Bottom of the lowest band, from local energies, in a tetragonal lattice with space group P4/n

A particle in the infinite continuum has H = −∇² + V, where

V = 6 C₁ + 3 C₂
C₁ = sin x sin y cos z
C₂ = sin(2x + y) sin z + sin(x − 2y) sin z

The coordinates are the phases bᵢ·r of the cell's reciprocal basis, so ∇² = ∂x² + ∂y² + 0.75∂z², with energies in units of ħ²b₁²/2m. Reciprocal vectors G = (h, j, l) have integer entries, and |G|² = h² + j² + 0.75l². Bound the least energy E₀, which is measured from V's mean.

Bounds and percentage ranges are rounded outwards (lower limits down, upper ones up). Percentages come from the printed numbers.

Term by term V ≥ −(6×1 + 3×2) = −12, and subdividing the cell proves V ≥ v = −8.49. To improve on E₀ ≥ −8.49, write H = (∇ + ∇S)†·(∇ + ∇S) + ε, with S real and periodic. Here ε = V + ∇²S − |∇S|² is the local energy of exp(−S). The first term is nonnegative and annihilates exp(−S), so min ε ≤ E₀ ≤ max ε (Barta).

Build S from C₁ and C₂. Each symmetrized wave C below has −∇²C = tC, so its coefficient in ∇Cᵢ·∇Cⱼ is that in CᵢCⱼ times (tᵢ + tⱼ − t)/2.

wave | t | size at most
C₁ | 2.75 | 1
C₂ | 5.75 | 2
C₃ = cos 2z | 3 | 1
C₄ = cos 2x + cos 2y | 4 | 2
C₅ = sin x sin 2z + sin y sin 2z | 4 | 2
C₆ = cos 2x cos 2z + cos 2y cos 2z | 7 | 2
C₇ = cos 2x cos 2y | 8 | 1
C₈ = sin(2x − y) sin 2z − sin(x + 2y) sin 2z | 8 | 2
C₉ = cos(3x − y) − cos(x + 3y) | 10 | 2
C₁₀ = cos 2x cos 2y cos 2z | 11 | 1
C₁₁ = sin 3x sin 2z + sin 3y sin 2z | 12 | 2
C₁₂ = cos(3x − y) cos 2z − cos(x + 3y) cos 2z | 13 | 2
C₁₃ = sin(3x + 2y) sin 2z − sin(2x − 3y) sin 2z | 16 | 2
C₁₄ = cos(4x + 2y) + cos(2x − 4y) | 20 | 2
C₁₅ = cos(4x + 2y) cos 2z + cos(2x − 4y) cos 2z | 23 | 2

C₁² = 1/8 + (1/8) C₃ − (1/8) C₄ − (1/8) C₆ + (1/8) C₇ + (1/8) C₁₀, so |∇C₁|² = 11/32 + (5/32) C₃ − (3/32) C₄ + (3/32) C₆ − (5/32) C₇ − (11/32) C₁₀
C₁C₂ = −(1/8) C₅ − (1/8) C₈ + (1/8) C₁₁ − (1/8) C₁₃, so ∇C₁·∇C₂ = −(9/32) C₅ − (1/32) C₈ − (7/32) C₁₁ + (15/32) C₁₃
C₂² = 1/2 − (1/2) C₃ − (1/2) C₉ + (1/2) C₁₂ − (1/4) C₁₄ + (1/4) C₁₅, so |∇C₂|² = 23/8 − (17/8) C₃ − (3/8) C₉ − (3/8) C₁₂ + (17/16) C₁₄ − (23/16) C₁₅

For S = s₁C₁ + s₂C₂, ε has mean −0.34375 s₁² − 2.875 s₂², and its terms include C₁ times 6 − 2.75 s₁ and C₂ times 3 − 5.75 s₂.

The coefficients 24/11 and 12/23 would make ∇²S cancel V. Tuned for a term-by-term estimate, S = 0.52 C₁ + 0.41 C₂ gives
ε = −0.5762375 + 4.57 C₁ + 0.6425 C₂ + 0.3149625 C₃ + 0.02535 C₄ + 0.119925 C₅ − 0.02535 C₆ + 0.04225 C₇ + 0.013325 C₈ + 0.0630375 C₉ + 0.09295 C₁₀ + 0.093275 C₁₁ + 0.0630375 C₁₂ − 0.199875 C₁₃ − 0.17860625 C₁₄ + 0.24164375 C₁₅.
The waves add up to at most 8.353 in size, so E₀ ≥ −8.93, which is no better than v.

Tuned for the true minimum, S = 1.3 C₁ + 0.34 C₂ gives
ε = −0.9132875 + 2.425 C₁ + 1.045 C₂ − 0.0184125 C₃ + 0.1584375 C₄ + 0.248625 C₅ − 0.1584375 C₆ + 0.2640625 C₇ + 0.027625 C₈ + 0.04335 C₉ + 0.5809375 C₁₀ + 0.193375 C₁₁ + 0.04335 C₁₂ − 0.414375 C₁₃ − 0.122825 C₁₄ + 0.166175 C₁₅.
Subdivision proves −3.76 ≤ ε ≤ 3.2 everywhere.

Since min ε is concave in S, it can be maximized numerically, and then proved by subdivision. The listed waves join S in order of their terms' sizes in the last ε above. The shortfall is measured from the upper end of −2.378 ≤ E₀ ≤ −2.377, which Ritz's method and a Schur complement give in 456 fully symmetric functions (the ground state is positive, so it has that symmetry).

waves in S | rounded coefficients of C₁, C₂ | E₀ ≥ | relative shortfall | time
C₁ and C₂ | 1.2, 0.35 | −3.76 | 58% | 0.1 s
+ C₁₀, C₁₃ | 1.4, 0.47 | −3.33 | 40% | 0.5 s
+ C₅, C₁₁, C₁₅ | 1.4, 0.45 | −3.03 | 27% | 2.5 s
+ C₃, C₄, C₆, C₇, C₈, C₉, C₁₂, C₁₄ | 1.5, 0.41 | −2.84 | 19% | 0.8 s
+ 15 more from the previous row's ε | 1.7, 0.40 | −2.61 | 9.8% | 1.4 s

Add one wave to C₁ and C₂ and optimize again, for six of the 13 others. C₅ with a rounded coefficient of 0.062 gives E₀ ≥ −3.48 (removing 20% of the shortfall) and C₁₃ with −0.041 gives −3.34 (30%). C₄, C₁₀, C₁₁ and C₁₅ each remove little or nothing.

Second-order perturbation theory gives −6²×(1/8)/2.75 − 3²×(1/2)/5.75 ≈ −2.419, which is provably too low, by 1.7% to 1.8% of |E₀|.